Charge transfer with five strictly correlated electrons on 6 sites of a Lieb lattice

A finite lattice model has five electrons, at most two per site. The sites are A (2,0), B (0,1), C (1,1), D (2,1), E (3,1), F (2,2):

      A
  B C D E
      F

The softened Coulomb pair energy 300/√(r² + 9) is rounded to w = 95, 90, 83, 80, 71 at squared distances r² = 1, 2, 4, 5, 9. A pair on one site has w = 100. For 0 ≤ x ≤ 1 the mean occupations are ρ = A 0.8, B x, C 1.1, D 1.7 − x, E 0.6, F 0.8. A plan is a mixture of configurations (lists of occupied sites) with these means, and V(x) is the least mean repulsion of any plan.

The pair energies are
    A   B   C   D   E   F
A 100  80  90  95  90  83
B     100  95  83  71  80
C         100  95  83  90
D             100  95  95
E                 100  90
F                     100

Lower bounds. For a potential u on the sites, let c be the least of repulsion minus summed u over the 126 configurations. Averaging over a plan gives V(x) ≥ c + Σ u_i ρ_i(x), a line of slope u_B − u_D. Each u below is optimal at the stated x, and a configuration that attains c is in brackets.
1. At x = 0, u = (43, 0, 46, 70, 43, 43) has c = 887 − 226 = 661 (ABDDE) and Σuρ = 264.2 − 70x, so V ≥ 925.2 − 70x.
2. At x = 1, u = (19, 0, 37, 37, 3, 12) has c = 877 − 96 = 781 (ABCCE) and Σuρ = 130.2 − 37x, so V ≥ 911.2 − 37x.
3. Lines 1 and 2 cross at x ≈ 0.42, where u = (39, 0, 44, 61, 34, 36) has c = 887 − 195 = 692 (ABDDE) and Σuρ = 232.5 − 61x, so V ≥ 924.5 − 61x.
4. Lines 1 and 3 cross at x ≈ 0.08, where u = (39, 0, 44, 64, 37, 39) has c = 887 − 204 = 683 (ABDDE) and Σuρ = 241.8 − 64x, so V ≥ 924.8 − 64x.
5. Lines 2 and 3 cross at x ≈ 0.55, where u = (15, 0, 37, 40, 6, 22) has c = 886 − 114 = 772 (ABCDF) and Σuρ = 141.9 − 40x, so V ≥ 913.9 − 40x.
6. Lines 3 and 5 cross at x ≈ 0.50, where u = (28, 0, 41, 48, 14, 21) has c = 889 − 145 = 744 (ABDDF) and Σuρ = 174.3 − 48x, so V ≥ 918.3 − 48x.
7. Lines 3 and 6 cross at x ≈ 0.48, where u = (33, 0, 41, 55, 28, 30) has c = 887 − 171 = 716 (ABDDE) and Σuρ = 205.8 − 55x, so V ≥ 921.8 − 55x.

Upper bounds. At both ends, and wherever the highest line changes, a plan attains it:
x = 0: 0.4 ACDDF + 0.3 ACDEF + 0.1 ACDDE + 0.1 CCDDE + 0.1 CDDEF costs 0.4·933 + 0.3·906 + 0.1·933 + 0.1·936 + 0.1·933 = 925.2.
Lines 1 and 4, x = 0.4/6 = 1/15: 0.4 ACDDF + 11/30 ACDEF + 1/6 CCDDE + 1/30 ABDDE + 1/30 BDDEF costs 0.4·933 + (11/30)·906 + (1/6)·936 + (1/30)·887 + (1/30)·887 = 13808/15.
Lines 4 and 3, x = 0.3/3 = 0.1: 0.4 ACDDF + 0.3 ACDEF + 0.2 CCDDE + 0.1 ABDEF costs 0.4·933 + 0.3·906 + 0.2·936 + 0.1·862 = 918.4.
Lines 3 and 7, x = 2.7/6 = 0.45: 0.4 ABDDF + 0.35 ACCEF + 0.2 CCDDE + 0.05 ABDEF costs 0.4·889 + 0.35·889 + 0.2·936 + 0.05·862 = 897.05.
Lines 7 and 6, x = 3.5/7 = 0.5: 0.4 ABDDF + 0.4 ACCEF + 0.1 BCDDE + 0.1 CCDDE costs 0.4·889 + 0.4·889 + 0.1·895 + 0.1·936 = 894.3.
Lines 6 and 5, x = 4.4/8 = 0.55: 0.4 ACCEF + 0.35 ABDDF + 0.2 BCDDE + 0.05 ACCDF costs 0.4·889 + 0.35·889 + 0.2·895 + 0.05·923 = 891.9.
Lines 5 and 2, x = 2.7/3 = 0.9: 0.4 ABCDF + 0.3 ABCEF + 0.2 BCDDE + 0.1 ACCEF costs 0.4·886 + 0.3·852 + 0.2·895 + 0.1·889 = 877.9.
x = 1: 0.4 ABCDF + 0.4 ABCEF + 0.1 BCCDE + 0.1 BCDDE costs 0.4·886 + 0.4·852 + 0.1·895 + 0.1·895 = 874.2.
Mixing neighbouring plans attains it in between, so V is exact throughout. Its greatest sag below its end-to-end chord is 5.4, and relative to that the largest gap was 58% with 2 lines, 19% with 3 or 4, 6.7% with 5 and 3.0% with 6.

At a kink two potentials are optimal, so their difference stops a combination of counts n from fluctuating:
x | slope | in every optimal plan
1/15 | −70 → −64 | 3n(B) + 2n(C) + n(AF) = 4
0.1 | −64 → −61 | n(ABC) = 2
0.45 | −61 → −55 | 2n(B) + n(C) = 2
0.5 | −55 → −48 | 14n(E) + 9n(F) + 7n(D) + 5n(A) = 28
0.55 | −48 → −40 | 9n(F) + 8n(B) + 4n(C) − 5n(A) = 12
0.9 | −40 → −37 | 7n(A) + 3n(BC) − 7n(F) = 6, and also n(BC) = 2
For any bias b between −48 and −40, V(x) − bx is least at x = 0.55.